The best order of 4 unequal ions in a linear harmonic trap

4 classical particles move on the x axis: 1 of kind A (charge q = 1, trap energy 0.5x²), 1 of kind B (charge q = 4, trap energy 0.5x²), 1 of kind C (charge q = 6, trap energy 0.5x²) and 1 of kind D (charge q = 9, trap energy 0.5x²). A pair at distance r adds qq′/r. Find the order in the ground state, and enclose its energy E₀.

Bounds, including the cost of other orders, are rounded outwards (lower ones down, upper ones up), and the closest rival's energy down and its slack up. Percentages come from the printed bounds.

Clusters first. Write each trap energy as kx²/2. The k total 4, so Lagrange's identity bounds the trap energy below by Σ_pairs kk′r²/8, and each pair can be minimized alone.
pair | number | energy | best r | minimum
AB | 1 | (1/8)r² + 4/r | 2.52 | 2.3811
AC | 1 | (1/8)r² + 6/r | 2.884 | 3.1201
AD | 1 | (1/8)r² + 9/r | 3.302 | 4.0885
BC | 1 | (1/8)r² + 24/r | 4.579 | 7.8622
BD | 1 | (1/8)r² + 36/r | 5.241 | 10.3024
CD | 1 | (1/8)r² + 54/r | 6 | 13.5000
So E₀ ≥ 41.25. The sum of a triple's three such pair energies has the minimum (certified as below) BAC 13.451 (×1), BAD 16.815 (×1), CAD 20.713 (×1), CBD 33.587 (×1). Each pair lies in 2 triples, and dividing the total by 2 gives E₀ ≥ 42.28.

In a fixed order each pair energy is convex in x′ − x, so it lies above its tangent at trial positions, a constant force qq′/r². The particles then decouple. With G the net force on one from the others, minimizing kx²/2 − Gx gives E ≥ E_trial − Σ (kx − G)²/(2k) for that whole order. Take CBAD at −3.8, −0.8, 0.8, 3.8. For each later particle, a row gives the distance, the pair energy and the force on that particle.
C₁ | 3, 8, 2.6667 | 4.6, 1.3043, 0.2836 | 7.6, 7.1053, 0.9349
B₂ | 1.6, 2.5, 1.5625 | 4.6, 7.8261, 1.7013
A₃ | 3, 3, 1
particle | G | kx | slack
C₁ | −3.8852 | −3.8 | 0.0036
B₂ | −0.5971 | −0.8 | 0.021
A₃ | 0.8461 | 0.8 | 0.0011
D₄ | 3.6362 | 3.8 | 0.013
The rows' pair energies sum to 16.4096 + 10.3261 + 3, and the trap adds 15.0800. The minimum for CBAD is therefore in [44.777, 44.816].

trial for CBAD | lower | upper | gap/E₀
equal spacing 2.5 from −3.75, matched to the equilibrium | 39.0 | 46.1 | 16%
equilibrium rounded to 0.1 | 44.777 | 44.816 | 0.087%
equilibrium rounded to 0.01 | 44.80676 | 44.80749 | 0.0016%
equilibrium rounded to 0.001 | 44.8073705 | 44.8073724 | 4.2×10⁻⁶%
Measured from the final upper bound, the cluster bounds leave 7.9% and 5.6%.

The closest rival, CABD, taken at −3.5, −1.1, 0.5, 4.1, has the unbalanced forces 0.023, 0.246, −0.215, −0.054, so it can't go below its energy less its slack, 45.096 − 0.056 = 45.04. Certifying all 12 orders (up to reflection) at their equilibria, in interval arithmetic, took 0.01 s.
rank | order | spacings | E, at least
1 | CBAD | 3.05, 1.59, 2.93 | 44.8073718
2 | CABD | 2.44, 1.52, 3.60 | 45.086
3 | BCAD | 2.82, 1.87, 3.00 | 47.00
4 | BACD | 2.00, 1.71, 3.96 | 47.81
5 | BDAC | 3.18, 2.12, 2.56 | 49.87
6 | BADC | 2.06, 2.02, 3.78 | 50.42
7 | ACBD | 1.44, 2.66, 3.57 | 51.13
8 | ABCD | 1.24, 2.55, 3.92 | 52.11
9 | ADBC | 1.66, 3.11, 3.00 | 53.18
10 | ABDC | 1.22, 2.92, 3.72 | 55.03
11 | ADCB | 1.64, 3.48, 2.74 | 55.85
12 | ACDB | 1.40, 3.41, 3.10 | 56.70
The first equilibrium's energy is at most 44.8073719. So 44.8073718 ≤ E₀ ≤ 44.8073719, and the ground state is CBAD. Any inequivalent order costs at least 0.27 more, about 0.60% of E₀.